Bosons with three-body repulsion on the Shastry–Sutherland lattice at filling 1

Each site of the infinite Shastry–Sutherland lattice (a square lattice with orthogonal diagonals in every second square) holds any number of bosons, n = b†b. A site has 4 square bonds and 1 diagonal bond.
H = −Σ_square K_ij − ¼ Σ_diagonal K_ij + Σ u_i, with K_ij = b_i†b_j + h.c. and u = −2n(n − 1) + (16/3)n(n − 1)(n − 2).
Bound e, the lowest energy per site at mean density ⟨n⟩ = 1.

Bounds and percentage ranges are rounded outwards (lower ends down, upper ends up). Gaps and other percentages come from the printed numbers.

Anderson's bound writes H as a sum of overlapping cluster Hamiltonians h, each at least its lowest level. A chemical potential handles the density: replacing u by v = u + 3.4n shifts e by 3.4. Each h conserves N = Σ n, so small N can be diagonalized (levels at or near the minimum are rounded down, to certified floors). For the tail of large N, h is bounded by a sum of one-site floors, since ±K_ij ≤ n_i + n_j.
A square bond has h = −K₁₂ + (4/17)(v₁ + v₂). On |1, 1⟩, |2, 0⟩ (symmetrized) it is [1.6, −2; −2, 56/85]. For N = 0…4 the lowest levels are 0, −0.2, −0.9253, −0.915, −0.191. For whole n the floor is (64/51)n³ − (72/17)n² + (709/255)n ≥ 5n − 964/85 on each end, so h ≥ 5N − 1928/85, which is at least 2.3176 from N = 5 on.
A diagonal bond has 1/4 times the h of a square bond.
So e ≥ −3.4 + 2 × (−0.9253) + 1/2 × (−0.2314) ≥ −5.367.

For the star of bonds around a site, let h be 0.51u + 2.03n at the centre, plus the mean of 0.46u + 1.88n − 2K over its 4 square neighbours, plus 0.03u + 0.11n − 0.125K for its diagonal neighbour. For N = 0…9 the lowest levels are 0, −0.039, −0.295, −0.49, −0.632, −0.708, −0.7336, −0.717, −0.641, −0.471, and none is below −0.163 from there to N = 14. For whole n the floor is 2.72n³ − 9.18n² + 6.365n ≥ 3n − 8.23 on the centre, (46/75)n³ − 2.07n² + (107/75)n ≥ 3n − 6.79 on each of 4 tips and 0.16n³ − 0.54n² + 0.365n ≥ 3n − 8.94 on one tip, so h ≥ 3N − 44.33, which is at least 0.67 from N = 15 on. The stars add up to H with u replaced by u + 4.02n, so e ≥ −4.02 − 0.7336 ≥ −4.754.

Trial states bound e from above. The best Gutzwiller product of one-site states that was found has probabilities P(0), P(1), … ≈ 0.307, 0.397, 0.285, 0.011, <0.001, … with |⟨b⟩| = 0.92. From its unrounded amplitudes, on-site energy −0.923 and hopping −3.613 give e ≤ −4.536. Products of clusters of 2 sites, holding 1/4 of the square bonds, give −4.551. Those of 3 sites, holding 1/3 of the square bonds and 2/3 of the diagonal bonds, give −4.558. Those of 4 sites, holding 1/2 of the square bonds and 1/2 of the diagonal bonds, give −4.570.

In the table, a cluster's bonds first have equal weights within a class, each with its share of its ends. Then each u, n and bond gets its own weight. The chemical potential is optimized for every entry. Sectors up to the listed N (lower for a row's smaller clusters) are certified one by one, on symmetric states, which hold the lowest level by Perron–Frobenius. A star's rim is the bonds among its tips. Gaps from the reweighted bounds to −4.570 are relative to T = 3.64, the size of the hopping energy in the cluster product.
clusters | sites | N ≤ | states in the largest sector | e ≥ (equal) | e ≥ (reweighted) | gap | seconds
bonds | 2, 2 | 24 | 13 | −5.367 | −5.367 | 22% | 0.2
triangles | 3 | 8 | 25 | −4.945 | −4.943 | 10% | 0.1
4-rings + diagonal bonds | 4, 2 | 10 | 47 | −4.905 | −4.898 | 9.0% | 0.1
two triangles on one bond | 4 | 10 | 91 | −4.867 | −4.867 | 8.2% | 0.2
stars | 6 | 15 | 1333 | −4.754 | −4.754 | 5.1% | 1
stars with their rims | 6 | 15 | 5016 | −4.769 | −4.752 | 5.0% | 3

Once averaged over the lattice's symmetries, a state has the same ⟨n⟩, ⟨u⟩ and ⟨K⟩ throughout each class, and reweighting exploits that. The optimum of the equally weighted stars with their rims has these uncertified averages:
part | averages | its best share of the class's u or K
α: 1 site of degree 5 | ⟨n⟩ = 0.99, ⟨u⟩ = −0.936 | 0.46
β: 2 sites of degree 2 | ⟨n⟩ = 1.00, ⟨u⟩ = −0.963 | 0.27
γ: 2 sites of degree 2 | ⟨n⟩ = 0.99, ⟨u⟩ = −0.942 | 0.20
δ: 1 site of degree 3 | ⟨n⟩ = 1.02, ⟨u⟩ = −1.001 | 0.07
2 square bonds α–β | ⟨K⟩ = 1.76 | 0.49
2 square bonds α–γ | ⟨K⟩ = 1.79 | 0.42
1 diagonal bond α–δ | ⟨K⟩ = 1.72 | 1.00
2 square bonds β–δ | ⟨K⟩ = 1.84 | 0.09
1 diagonal bond γ–γ | ⟨K⟩ = 1.80 | <0.01
After reweighting, ⟨u⟩ = −0.951 on sites, ⟨K⟩ = 1.79 on square bonds and ⟨K⟩ = 1.74 to 1.78 on diagonal bonds. Leaving the weights of n, of u or of the bonds unoptimized gives −4.762, −4.760 or −4.769. With all weights free, also making equivalent sites agree on every P(n) up to n = 4 gives −4.751. At the reweighted optimum (−4.752) the 6-site cluster has N = 6, and P(n) ≈ 0.302, 0.405, 0.284, 0.009, <0.001, … on a site of degree 5, against 0.306, 0.399, 0.285, 0.010, <0.001, … in the cluster product. Thus −4.751 ≤ e ≤ −4.570, and the Gutzwiller bound is too high by 0.93% to 6.0% of T.

With the hopping scaled by s, using reweighted stars with their rims:
s | e ≥ | Gutzwiller e ≤ | its largest |⟨b⟩|
1/4 | −2.198 | −2.120 | 0.70
1/2 | −2.929 | −2.816 | 0.86
3/4 | −3.817 | −3.650 | 0.90
5/4 | −5.713 | −5.453 | 0.93
3/2 | −6.691 | −6.390 | 0.94
2 | −8.678 | −8.309 | 0.96
As e is concave in s, the true hopping energy at s = 1 is at least (−8.678 + 4.57)/1 = −4.108 and at most (−4.57 + 2.929)/0.5 = −3.282.